Diffusion coefficient of an exclusion process whose hops depend on four neighbours

Each site of an infinite chain is empty (0) or holds a particle (1). Strings of adjacent sites change at these rates:
001000 ⇌ 000100: 3 both ways
001001 ⇌ 000101: 5 both ways
001010 ⇌ 000110: 3 both ways
001011 ⇌ 000111: 3 both ways
011000 ⇌ 010100: 3 both ways
011001 ⇌ 010101: 3 both ways
011010 ⇌ 010110: 1 both ways
101000 ⇌ 100100: 5 both ways
101010 ⇌ 100110: 3 both ways
101011 ⇌ 100111: 3 both ways
111000 ⇌ 110100: 3 both ways
111001 ⇌ 110101: 3 both ways
111011 ⇌ 110111: 1 both ways
In equilibrium the sites are independent, and 0, 1 have probabilities 3/4, 1/4. Particles are conserved, so there is no gap: if nothing else is conserved, hydrodynamics predicts that a wave of small wave number k relaxes at the rate Dk². Bound the Green–Kubo coefficient D.

Bounds are rounded outwards (lower ones down, upper ones up). Percentages come from the printed bounds, and the one after “at least” is rounded down.

The density is 1/4, and the particle number's variance per site is χ = 3/16. By the Varadhan–Spohn formula, Dχ is the infimum of ΣPc(d + δG)². The sum is over the forward moves, of probability P, rate c and particle displacement d, and δG is the change in any weighted count G of local patterns. G = 0 gives Dχ ≤ (243/4096)(3) + (81/4096)(5) + (81/4096)(3) + (27/4096)(3) + (81/4096)(3) + (27/4096)(3) + (27/4096) + (81/4096)(5) + (27/4096)(3) + (9/4096)(3) + (27/4096)(3) + (9/4096)(3) + (3/4096) = 2433/4096, so D ≤ 811/256.

Upper bounds. Let N count a pattern, with * for any site. Scaling one count optimally removes b²/A, where b = ΣPc·d·δG and A = ΣPc·δG². For G = N(1*11) − N(11*1), the flux Pc, in units of 1/65536, splits by (d, δG) as (1, −1): 5670, (1, 0): 29127, (1, 1): 3888, (1, 2): 243. The distinct gains from a pattern of up to 5 sites that contains no 0, alone or less its mirror image:
G | b | A | D ≤
N(1*11) | −81/8192 | 0.07938 | 3.162
N(1**11) | −135/65536 | 0.1107 | 3.168
N(1*111) | −27/8192 | 0.01964 | 3.166
N(1*11) − N(11*1) | −81/4096 | 0.1607 | 3.155
N(1**11) − N(11**1) | −135/32768 | 0.1518 | 3.168
N(1*111) − N(111*1) | −27/4096 | 0.03929 | 3.163
Together, N(1*11) − N(11*1) and N(1**11) − N(11**1) have A = [[5265/32768,−2511/65536], [−2511/65536,79569/524288]] and b = (−81/4096, −135/32768). The weights −A⁻¹b = (0.138, 0.0619) remove b·A⁻¹b, and give D ≤ 3.153.

Lower bounds. Take other reversible rates a, of either sign, on the same moves, such that forward minus backward rates in a window equal h(window less its last site) − h(window less its first). Then ΣPa·δG = 0 for every G, and Cauchy–Schwarz gives Dχ ≥ (ΣPad)²/Σ(Pa²/c).
With each rule padded to 6 sites, take a = 12 for 001000→000100, 6 for 001001→000101, 10 for 001010→000110, 3 for 001011→000111, 10 for 011000→010100, 4 for 011001→010101, 7 for 011010→010110, 6 for 101000→100100, 4 for 101010→100110, −3 for 101011→100111, 3 for 111000→110100, −3 for 111001→110101, −7 for 111011→110111. Then h = 12[**1**] − 6[**1*1] − 2[**11*] − [**111] + 6[*1**1] − 4[*1*1*] + [*1*11] − 2[*11**] − [*111*] + 6[1**1*] − 6[1*1**] + [11*1*] − [111**], where brackets test a pattern. So Dχ ≥ (375/256)²/(50511/10240), and D ≥ 2.320.

Optimizing over all patterns, or all such rates, within a window:
sites | independent choices of a | D ≥ | D ≤ | seconds
2 | – | – | 3.168 | <0.01
3 | – | – | 3.168 | <0.01
4 | – | – | 3.155 | <0.01
5 | – | – | 3.153 | 0.01
6 | 2 | 2.320 | 3.023 | 0.03
7 | – | – | 3.008 | 0.1
8 | 4 | 2.368 | 3.005 | 0.7
10 | 14 | 2.847 | – | 1

So 2.847 ≤ D ≤ 3.005, a width of 5.3% of the upper bound. The uncorrelated estimate G = 0 is too high by at least 5.4%. With the same rates at other densities (a on 8 sites, G on 7):
density | bound from G = 0 | D ≥ | D ≤
1/28 | 3.122 | 2.959 | 3.114
1/10 | 3.246 | 2.845 | 3.196
1/2 | 2.438 | 1.103 | 2.133
3/4 | 1.606 | 0.8175 | 1.302